Cluster expansion of a lattice gas on the stretched triangular lattice: how to share the energy among clusters

The infinite stretched triangular lattice consists of the integer points (x, y) with x + y even, with metric R² = x² + 5y². Each site has an occupation n = 0 or 1, and H = Σ V nᵢnⱼ + Σ W nᵢnⱼnₖ + Σ Y nᵢnⱼnₖnₗ − Σ μ nᵢ, counting each pair once, with couplings labelled by symmetry class. W acts on every image of the triangle (0,0), (2,0), (1,1) (2 per site). Y acts on every image of the parallelogram (0,0), (2,0), (−1,1), (1,1) (2 per site).

class | R² | example | pairs per site
1 | 4 | (0,0) to (2,0) | 1
2 | 6 | (0,0) to (1,1) | 2
3 | 14 | (0,0) to (3,1) | 2

Bound the ground-state energy per site, E₀, for (V₁, V₂, V₃, W, Y, μ) = (4, 2, 1, 1, 1, 22), (6, 3, 2, −1, 1, 17) and (8, 1, 1, 4, 1, 36).

With spatial averages θ = ⟨n⟩, P = ⟨nᵢnⱼ⟩, T = ⟨nᵢnⱼnₖ⟩ and U = ⟨nᵢnⱼnₖnₗ⟩, the energy per site is E = V₁P₁ + 2V₂P₂ + 2V₃P₃ + 2WT + 2YU − μθ. If a cluster's energy ε averages to E over its symmetry images, then E₀ ≥ min ε. Equal shares divide each coefficient by the number of such terms in the cluster. Optimized shares, from a linear program, move weight between terms that are congruent under the lattice's symmetries. Consistent marginals also allow differences of congruent products that are not in H, which average to zero too. Every bound is checked exactly on all states. The clusters need not be nested, and a site's letter also stands for its value.

sites | cluster | terms in θ, P₁, P₂, P₃, T, U | states up to symmetry
4 | a (0,0), b (2,0), c (−1,1), d (1,1) | 4, 2, 3, 1, 2, 1 | 10
5 | a (−2,0), b (0,0), c (2,0), d (−1,1), e (1,1) | 5, 3, 4, 2, 3, 2 | 20
7 | a (0,0), b (2,0), c (−1,1), d (1,1), e (3,1), f (0,2), g (2,2) | 7, 4, 8, 4, 6, 4 | 48
10 | a (−2,0), b (0,0), c (2,0), d (−3,1), e (−1,1), f (1,1), g (3,1), k (−2,2), l (0,2), m (2,2) | 10, 7, 12, 8, 10, 8 | 312
12 | a (0,−2), b (2,−2), c (−1,−1), d (1,−1), e (3,−1), f (0,0), g (2,0), k (−1,1), l (1,1), m (3,1), o (0,2), p (2,2) | 12, 7, 16, 8, 12, 8 | 1104

The 4-site cluster can be checked by hand. The table below lists its states up to symmetry, with their sums of the terms in θ, P₁, P₂, P₃, T, U, and their energies.
For (4, 2, 1, 1, 1, 22), equal shares for (θ, P₁, P₂, P₃, T, U) are (−11/2, 2, 4/3, 2, 1, 2), which gives ε₁ ≥ −67/6. Adding −(1/6)(a + d) + (1/6)(b + c), which averages to 0, gives ε₁′ ≥ −11.
For (6, 3, 2, −1, 1, 17), equal shares are (−17/4, 3, 2, 4, −1, 2), which gives ε₂ ≥ −27/4. Adding (17/20)(a + d) − (17/20)(b + c) + (3/10)(ac + bd) − (3/5)ad, which averages to 0, gives ε₂′ ≥ −31/5.
For (8, 1, 1, 4, 1, 36), equal shares are (−9, 4, 2/3, 2, 4, 2), which gives ε₃ ≥ −61/3. Adding −(a + d) + (b + c), which averages to 0, gives ε₃′ ≥ −58/3.

abcd | sums of its terms | 6ε₁ | 3ε₁′ | 4ε₂ | 10ε₂′ | 3ε₃ | 3ε₃′
0000 | 0, 0, 0, 0, 0, 0 | 0 | 0 | 0 | 0 | 0 | 0
0001 | 1, 0, 0, 0, 0, 0 | −33 | −17 | −17 | −34 | −27 | −30
0010 | 1, 0, 0, 0, 0, 0 | −33 | −16 | −17 | −51 | −27 | −24
0011 | 2, 1, 0, 0, 0, 0 | −54 | −27 | −22 | −55 | −42 | −42
0101 | 2, 0, 1, 0, 0, 0 | −58 | −29 | −26 | −62 | −52 | −52
0110 | 2, 0, 0, 1, 0, 0 | −54 | −26 | −18 | −62 | −48 | −42
0111 | 3, 1, 1, 1, 0, 0 | −67 | −33 | −15 | −43 | −61 | −58
1001 | 2, 0, 1, 0, 0, 0 | −58 | −30 | −26 | −54 | −52 | −58
1011 | 3, 1, 2, 0, 1, 0 | −65 | −33 | −27 | −62 | −53 | −56
1111 | 4, 2, 3, 1, 2, 1 | −48 | −24 | −4 | −10 | −42 | −42

For (4, 2, 1, 1, 1, 22), take vacancies only at (0,0), with periods (4,0), (2,2) (4-site cell). Its moments (θ, P₁, P₂, P₃, T, U) are (3/4, 1/2, 1/2, 1/2, 1/4, 0), so E₀ ≤ −11. The table gives a lowest state of each cluster under equal shares, and its lower bounds. Gaps, in brackets, are relative to the ordering energy (a uniformly random configuration’s energy minus this one’s), −65/8 + 11 = 23/8. Consistent marginals gain nothing over optimized shares on these clusters.

sites | lowest state | equal | optimized
4 | 0111 | −67/6 (5.8%) | −11
5 | 10111 | −184/15 (44%) | −11
7 | 1110111 | −90/7 (65%) | −11
10 | 1111001111 | −1363/105 (69%) | −11
12 | 111011110111 | −265/21 (56%) | −11

So E₀ = −11. On 4 sites equal shares pick 0111, which, averaged over the cluster's symmetries, gives ⟨b⟩ = 1 but ⟨a⟩ = 1/2, although these are congruent.

For (6, 3, 2, −1, 1, 17), take vacancies only where x ≡ 0, 1 mod 5 (5-site cell). Its moments are (3/5, 1/5, 2/5, 1/5, 1/5, 0), so E₀ ≤ −31/5. Gaps, in brackets, are relative to the ordering energy, −37/8 + 31/5 = 63/40. Consistent marginals gain nothing over optimized shares on these clusters.

sites | lowest state | equal | optimized
4 | 1011 | −27/4 (35%) | −31/5
5 | 10100 | −34/5 (38%) | −31/5
7 | 1101011 | −143/21 (39%) | −31/5
10 | 1011001101 | −41/5 (127%) | −31/5
12 | 011010010101 | −27/4 (35%) | −31/5

So E₀ = −31/5.

For (8, 1, 1, 4, 1, 36), take vacancies only where x ≡ 0 mod 3 (3-site cell). Its moments are (2/3, 1/3, 1/3, 2/3, 0, 0), so E₀ ≤ −58/3. Gaps, in brackets, are relative to the ordering energy, −111/8 + 58/3 = 131/24. Consistent marginals gain nothing over optimized shares on these clusters.

sites | lowest state | equal | optimized
4 | 0111 | −61/3 (18%) | −58/3
5 | 10111 | −347/15 (70%) | −58/3
7 | 1110111 | −167/7 (83%) | −58/3
10 | 1111001111 | −2369/105 (59%) | −58/3
12 | 111011110111 | −165/7 (78%) | −58/3

So E₀ = −58/3.

The linear programs for the two largest clusters took 0.1 s on 10 sites and 0.6 s on 12 sites.